Weighted clusters for the spin-3/2 Heisenberg model on the triangular lattice

Spins 3/2 sit on the infinite triangular lattice. Its 2D cell has one site (A), and A(1,0) is A shifted by (1,0) cells. Each cell's three bonds are equivalent, with J = 1: A–A(1,0), A–A(0,1), A–A(1,−1).
H = Σ J Sᵢ·Sⱼ counts each bond once, with ħ = 1. Bound the ground-state energy per site, e.

Bounds are rounded outwards (lower ones down, upper ones up), and a tiny safety margin can shift even round values. Gaps and percentages come from the printed numbers.

Let c be the mean of ⟨S·S⟩ over the bonds. Then e = 3c. Adding angular momenta shows 3c ≥ −21/4 on a triangle (A, A(1,0), A(0,1)). Multiplying by 1 gives e ≥ −5.2500.

Any state bounds e from above. These repeat a unit along the given cell vectors, perhaps with commuting or disjoint gates on top, so that interval arithmetic can evaluate them on the infinite lattice.
optimized unit | repeated by | e ≤
three unentangled spins | (1,1) (1,−2) | −3.375 + 10⁻⁶
three spins with 9 commuting gates exp(−iθSᶻSᶻ), one a bond, in local axes | (1,1) (1,−2) | −3.7566
one 8-site and one 7-site cluster | (3,−3) (1,4) | −3.6275
one 8-site and one 7-site cluster joined by seven 2-site gates | (3,−3) (1,4) | −3.7154

For Anderson's cluster bound, spread one cell's total coupling, 3 for c, over the matching terms in a cluster, to make an operator W. Averaged over its symmetry copies, ⟨W⟩ = e in the ground state, so e ≥ λ for its lowest eigenvalue λ. The weights can be tuned, and other terms added with weights that cancel over equivalent places, since neither changes that average. These are five of 18 clusters tried with tuned weights, each the best trade-off of bound and simplicity in its size range, except IV, picked as a weaker contrast:
I, a bond with two of its eight neighbours: A, A(1,0), A(0,1), A(1,−1)
II, a triangle with two of its nine neighbours: A, A(1,0), A(0,1), A(1,1), A(1,−1)
III, A with five of its six neighbours: A, A(−1,0), A(0,−1), A(−1,1), A(0,1), A(1,−1)
IV, a triangle with three of its nine neighbours: A, A(1,0), A(0,1), A(1,1), A(1,−1), A(−1,1)
V, A with its six neighbours: A, A(1,0), A(−1,0), A(0,1), A(0,−1), A(1,−1), A(−1,1)

The table has certified lower bounds on e, with the number of free weights in brackets. The gap is from a row's best bound to the best trial state's energy, relative to that energy's magnitude, 3.7566.
cluster | sites | bonds | equal weights | tuned weights | added pair terms | added four-site terms | gap | seconds
I | 4 | 5 | −5.8501 | −4.7501 (1) | −4.6484 (2) | none free | 24% | 0.2
II | 5 | 7 | −5.1666 | −4.5565 (3) | −4.5092 (6) | −4.5018 (7) | 20% | 0.3
III | 6 | 9 | −5.1561 | −4.3651 (4) | −4.3177 (12) | −4.2427 (23) | 13% | 1
IV | 6 | 9 | −4.5950 | −4.5001 (1) | −4.5001 (2) | none free | 20% | 0.3
V | 7 | 12 | −4.9443 | −4.1808 (1) | −4.1748 (2) | not run | 11% | 1
On V, tuned weights close 64% of the gap from −4.9443 and added pair terms 0.51%.

Number the sites of V from 1 to 7. Each row's terms share its weight evenly.
for | terms | equal weight | mean in a ground state of that W | tuned weight
c | 1–2, 1–3, 1–4, 1–5, 1–6, 1–7 | 1.5 | −0.750 | 2.1
c | 2–4, 2–6, 3–5, 3–7, 4–7, 5–6 | 1.5 | −2.546 | 0.9
Equal weights let c be −2.546 on 2–4 but −0.750 on the equivalent 1–2. Tuning gives these two terms the weights 0.15 and 0.35, and both means become −1.394 in a mixture of the tuned W's lowest states. For total Sᶻ = 3/2, 5/2, 7/2, 9/2, 11/2, W's lowest levels are −4.1819, −4.1819, −4.1819, −4.0848, −3.8906, and no other sector goes below the least of them. With these rounded weights, interval Cholesky factorization proves W ≥ −4.1820, so e ≥ −4.1820. The table's −4.1808 comes from a separate certificate, with the weights tuned to seven decimals.

That optimum still tells apart operators that the lattice makes equivalent. Added terms equalize the set below.
added terms | mean beforehand | weight
(S·S)² on 1–2, 1–3, 1–4, 1–5, 1–6, 1–7 | 5.006 | 0.05
(S·S)² on 2–4, 2–6, 3–5, 3–7, 4–7, 5–6 | 4.779 | −0.05
The two earlier weights are now 2.21, 0.79. With this rounding, W ≥ −4.1750, so e ≥ −4.1750, a gain of 0.007. The table's −4.1748 comes from a separate certificate, with the weights tuned to seven decimals.

The best lower bound is the table's entry for V with added pair terms, whose certificate isn't printed. So −4.1748 ≤ e ≤ −3.7566, which is 0.3816 to 0.7998 below the unentangled state's −3.375. Diagonalizing 9 sites with periods (3,0) (0,3) gives an uncertified −4.0833.